Gap of an Ising-like XXZ ferromagnet on the anisotropic honeycomb lattice

Spins ½ sit on the anisotropic honeycomb lattice (each site has 2 zigzag bonds and 1 vertical bond). H sums a term h over the bonds: P + (2/3)Q on zigzag bonds and P + Q on vertical bonds, where P projects on |↑↑⟩ − |↓↓⟩ and Q on the singlet. Bound the least nonzero level Δ in the limit of large tori.

All bounds are rounded outwards (lower ones down, upper ones up). The percentage width comes from the printed bounds.

In Pauli matrices, h = 5/12 − (5/12)XX′ + (1/12)YY′ + (1/12)ZZ′ on zigzag bonds and h = 1/2 − (1/2)XX′ on vertical bonds. The two uniform products of |↑⟩ ± |↓⟩ have zero energy, and overlap by 0 per site.

Upper bounds. Call one ground state's spin 0 and the orthogonal spin 1. Then h on zigzag bonds gives 01 the energy 5/6, with amplitude 1/6 for 01 ↔ 10; h on vertical bonds gives 01 the energy 1, with amplitude 0 for 01 ↔ 10. Waves of a few flips become orthogonal to both ground states on large tori. One flip spread evenly over all sites costs 2 × 1 + 1 × 1 = 3. The best one-flip Bloch wave found gives Δ ≤ 2.33334.

Lower bounds come from H² ≥ γH. In H², products of disjoint bonds are ≥ 0, and adjacent ones obey {h,h′} ≥ −c(h + h′), with c set by the worse parity sector of three spins:
vertical then zigzag, on ↑↑↑, ↓↓↑, ↓↑↓, ↑↓↓: h + h′ = [[6,−3,0,−3], [−3,5,−2,0], [0,−2,5,−3], [−3,0,−3,6]]/6, {h,h′} = [[6,−5,5,−6], [−5,4,−4,5], [5,−4,4,−5], [−6,5,−5,6]]/12, c = (−8 + √70)/18 ≤ 0.021
zigzag then zigzag, on ↑↑↑, ↓↓↑, ↓↑↓, ↑↓↓: h + h′ = [[6,−3,0,−3], [−3,5,−2,0], [0,−2,4,−2], [−3,0,−2,5]]/6, {h,h′} = [[18,−15,12,−15], [−15,12,−10,13], [12,−10,8,−10], [−15,13,−10,12]]/36, c = 1/30
Also (2/3)h ≤ h² ≤ h on zigzag bonds and h² = h on vertical bonds. So the weakest bonds, the zigzag ones, are left with γ = 2/3 − 2 × 1/30 − 2 × 0.021, and Δ ≥ 0.558.

Knabe's argument squares the star of bonds at each site, which counts each adjacent pair once and each h² twice. The star of 3 has gap (21 − √129)/12 ≥ 0.803. Then each bond is left with γ = 0.803 + 0.803 − 1, and Δ ≥ 0.606.
The hexagons of bonds have gap 3/2. Square each instead, correct the count of h², and pay c for the adjacent pairs left over. Then each bond is left with γ = 2 × 3/2 − 1, and Δ ≥ 2.

A semidefinite program instead splits H² − γH, sharing out its nearby products and each P and Q among clusters so that every cluster's operator is ≥ 0:
clusters added | shapes so far | unknown weights | Δ ≥ | seconds
three connected sites | 2 | 6 | 0.754 | 0.02
a site with its neighbours and all their mutual bonds | 3 | 12 | 0.792 | 0.04
loops of 6 sites | 4 | 22 | 2.22 | 0.09
all connected sets of 4 | 9 | 55 | 2.33333 | 0.1

So 2.33333 ≤ Δ ≤ 2.33334, a width of under 0.001% of the upper bound.